11 repelling beads joined by 10 springs into a tree

Classical beads a to k move in three dimensions. Each of the springs ab, bc, bg, bh, bi, bj, bk, cd, de, df has the energy r²/2, and each of the 55 pairs of beads adds −ln r, r being their distance. Springs can cross. Enclose the lowest energy E₀.

Bounds are rounded outwards (lower ones down, upper ones up), the best c down, and energies in other dimensions up. Unless stated otherwise, gaps come from the printed bounds.

For any w > 0, −ln r ≥ m(w) − wr²/2 with m = (1 + ln w)/2, and equality at w = 1/r². Giving each pair a weight w leaves Σ m(w) plus a quadratic form in the positions, with the matrix Ω = L − L(w), where L is the springs' graph Laplacian and L(w) that of the weights. So Ω ⪰ 0 proves E₀ ≥ Σ m(w).

Equal weights. The degrees are 1, 7, 2, 3, 1, 1, 1, 1, 1, 1, 1, and det(λ − L) = λ(λ − 1)⁶(λ⁴ − 14λ³ + 56λ² − 66λ + 11). Its lowest nonzero root, 0.19845, must cover the eigenvalue 11w of L(w), so w = 0.01804 (rounded down) and E₀ ≥ −82.92.

Paths. There are 10, 25, 8, 12 pairs at graph distances D = 1, 2, 3, 4. Try w = c/D². By Cauchy–Schwarz a pair's r² is at most D times the sum of r² along a shortest path, so it loads each spring there by c/D, shared equally among such paths. The loads, divided by c, are
bc: 1 + 7/2 + 8/3 + 12/4 = 10.1667
cd: 1 + 3/2 + 8/3 + 12/4 = 8.1667
ab bg bh bi bj bk: 1 + 6/2 + 1/3 + 2/4 = 4.8333
de df: 1 + 2/2 + 1/3 + 6/4 = 3.8333
Loads up to 1 keep Ω ⪰ 0, so c ≈ 0.09836. The unrounded c gives m ≈ −0.6596, −1.3527, −1.7582, −2.0459 and E₀ ≥ −79.03. Testing Ω directly allows c = 0.1538, for −66.74.

Free weights. E is convex in the Gram matrix of the beads, so its minimum in 10 dimensions is easy to find, and its unrounded distances give the best w, here rounded down.
pairs | D | r | w | m | r in 3D
ab bg bh bi bj bk | 1 | 2.040 | 0.24 | −0.2136 | 2.00–2.19
bc | 1 | 3.780 | 0.0699 | −0.8303 | 3.80
cd | 1 | 3.122 | 0.102 | −0.6414 | 3.13
de df | 1 | 1.731 | 0.333 | −0.0498 | 1.73
ac cg ch ci cj ck | 2 | 4.863 | 0.0422 | −1.0827 | 4.61–5.99
ag ah ai aj ak gh gi gj gk hi hj hk ij ik jk | 2 | 2.975 | 0.112 | −0.5946 | 2.30–3.73
bd | 2 | 6.903 | 0.0209 | −1.4340 | 6.93
ce cf | 2 | 4.660 | 0.046 | −1.0396 | 4.67
ef | 2 | 1.931 | 0.268 | −0.1584 | 1.93
ad dg dh di dj dk | 3 | 7.830 | 0.0163 | −1.5583 | 7.57–9.12
be bf | 3 | 8.395 | 0.0141 | −1.6308 | 8.43
ae af eg eh ei ej ek fg fh fi fj fk | 4 | 9.280 | 0.0116 | −1.7284 | 8.82–10.61
Ω has the diagonal 0.118, 5.441, 1.483, 2.113, 0.269, 0.269, 0.118, 0.118, 0.118, 0.118, 0.118, and exact elimination finds only the positive pivots 0.118, 0.558, 0.690, 1.26, 0.0008, 0.0005, 0.005, 0.005, 0.004, 0.003. So E₀ ≥ −55.30. Weights of 14 digits (<0.01 s) give −55.20, and with the best of 150 descents in 3D,
−55.20 ≤ E₀ ≤ −54.41.

Relative to the spring energy, which the virial theorem fixes at 27.5, the gap is 104% with equal weights, 90% with paths, 45% with the best c and 2.9% with free weights. The relaxed optimum spans 7 dimensions (numerically), with Σx² = 155, 4.43, 4.43, 4.43, 4.43, 4.43, 1.86 along its principal axes. The trial has Σx² = 159, 11.5, 9.62. Of the gap, from unrounded values, under 0.1% is the quadratic form Ω, and the tangents lose over 99.9%, led by the rows of ag (80.5%), ac (8.1%) and ae (6.4%). The best energies found in 1D (−46.91) and in 2D (−53.01) obey the same bound.